Free energy of equilibrium polymers with rings on the square lattice

Each edge of the infinite square lattice is empty (0) or carries a bond (1). A vertex has Boltzmann weight 2 with no bond or two bonds in line; 1 with one bond; 3 with two bonds at a right angle; and is otherwise forbidden. Bound κ = lim Z^(1/N), where Z sums these weights on a rectangle of N vertices, with the outgoing edges free. The free energy per vertex is −kT ln κ.

Bounds are rounded outwards (lower ones down, upper ones up), and the gaps between them come from the printed numbers.

Let λₙ and μₙ be the growth factors of Z per row on an open strip and on a cylinder, with rows of n vertices. Building Z column by column instead uses a matrix S that is symmetric, because the weights are mirror symmetric. Rayleigh's principle for S, with half of a strip as trial vector, gives κ^(n−m) ≥ λₙ/λₘ for even m < n, and tr Sⁿ gives κⁿ ≤ μₙ for even n (Calkin–Wilf).

Each growth factor is the top eigenvalue of a transfer matrix T, in which a row stands for the n edges that lead to the next. Rows equivalent under spatial symmetry form one class. Entry (i, j) sums the weights of all rows of class j that can follow one of class i. Rows that are forbidden, or that nothing can follow, are left out.

With no vertices a row is one free edge, so λ₀ = 2.
Strip of 1, on 0, 1: T = [6 7; 7 2], so λ₁ = 4 + √53 ≈ 11.280.
Strip of 2, on 00, 01, 11: T = [18 42 25; 21 31 8; 25 16 4] has the characteristic factor x³ − 53x² − 881x + 6175, so λ₂ ≈ 65.079.
Cylinder of 2, joined both ways round, on 00, 01, 11: T = [10 16 19; 8 23 2; 19 4 4] has the characteristic factor x³ − 37x² − 135x + 6759, so μ₂ ≈ 35.425.
Strip of 3, on 000, 001, 010, 011, 101, 111: T = [54 126 63 150 74 88; 63 92 75 112 22 26; 63 150 18 48 88 32; 75 112 24 44 26 16; 74 44 88 52 8 4; 88 52 32 32 4 8] maps (21, 16, 16, 13, 12, 10) to (7876, 5975, 6011, 4795, 4478, 3736), so 4795/13 ≤ λ₃ ≤ 6011/16. Numerically, λ₃ ≈ 373.29.
Cylinder of 3, on 000, 001, 011, 111: T = [28 87 132 28; 29 98 48 20; 44 48 48 4; 28 60 12 8] maps (55, 42, 33, 25) to (10250, 7795, 6120, 4656), so 6120/33 ≤ μ₃ ≤ 10250/55. Numerically, μ₃ ≈ 185.78.
Strip of 4, on 0000, 0001, 0010, 0011, 0101, 0110, 0111, 1001, 1011, 1111: T = [162 378 378 450 444 225 528 221 526 313; 189 275 447 335 329 264 391 64 158 98; 189 447 279 336 330 72 174 263 401 104; 225 335 336 349 166 96 152 82 142 52; 222 329 330 166 337 78 116 76 130 16; 225 528 144 192 156 36 96 313 208 64; 264 391 174 152 116 48 88 98 68 32; 221 128 526 164 152 313 196 20 40 40; 263 158 401 142 130 104 68 20 56 8; 313 196 208 104 32 64 64 40 16 16] maps (59, 45, 45, 36, 34, 36, 28, 34, 27, 22) to (126360, 95937, 96658, 77156, 72689, 77381, 60481, 72937, 58220, 47719), so 95937/45 ≤ λ₄ ≤ 47719/22. Numerically, λ₄ ≈ 2144.3.
Cylinder of 4, on 0000, 0001, 0011, 0101, 0111, 1111: T = [82 368 476 236 464 199; 92 384 300 148 343 38; 119 300 323 92 116 40; 118 296 184 215 92 4; 116 343 116 46 100 8; 199 152 160 8 32 16] maps (52, 40, 32, 30, 25, 21) to (57075, 43557, 35024, 32698, 27512, 22924), so 43557/40 ≤ μ₄ ≤ 27512/25. Numerically, μ₄ ≈ 1093.3.

Each eigenvalue lies between a Rayleigh quotient and the largest ratio (Tv)ᵢ/vᵢ of a positive vector (Collatz–Wielandt), and what follows uses those enclosures unrounded, or the exact values. The table skips some odd n, takes the best m, and gives the least gap so far in ln κ over the estimated entropy, Δ ≈ 1.00 per vertex.
n | m | κ ≥ | κ ≤ | gap/Δ | time
1 | 0 | 5.6400 | – | – | <0.01 s
2 | 0 | 5.7043 | 5.9519 | 4.2% | <0.01 s
3 | 2 | 5.7359 | – | 3.7% | <0.01 s
4 | 2 | 5.7401 | 5.7503 | 0.18% | <0.01 s
5 | 4 | 5.7422 | – | 0.14% | <0.01 s
6 | 4 | 5.74252 | 5.74306 | 0.0094% | <0.01 s
8 | 6 | 5.742678 | 5.742710 | 0.00056% | <0.01 s
10 | 8 | 5.7426889 | 5.7426909 | 3.5×10⁻⁵% | <0.01 s
12 | 10 | 5.74268957 | 5.74268970 | 2.3×10⁻⁶% | 0.03 s
14 | 12 | 5.7426896167 | 5.7426896247 | 1.4×10⁻⁷% | 0.1 s

Parity matters here: λ₂/λ₁ = 5.769 exceeds κ and μ₃^(1/3) = 5.706 is below κ. The trial vector may also weight the states 0, 1 along each side of the strip: (5, 4) lifts √(λ₂/λ₀) from 5.70435 to 5.74217, and (5, 4) lifts √(λ₄/λ₂) from 5.740166 to 5.742669.

Altogether 1.7479276749 ≤ ln κ ≤ 1.7479276764. With all weights raised to the powers 1 ∓ 0.0001, μ₁₄ gives κ ≤ 5.7422602638 and κ ≤ 5.7431190291. As ln κ is convex in that power, chords to κ ≥ 5.7426896167 bound its slope, the mean log weight per vertex: 0.747679 ≤ ⟨ln w⟩ ≤ 0.747727. So the entropy has 1.000200 ≤ ln κ − ⟨ln w⟩ ≤ 1.000249.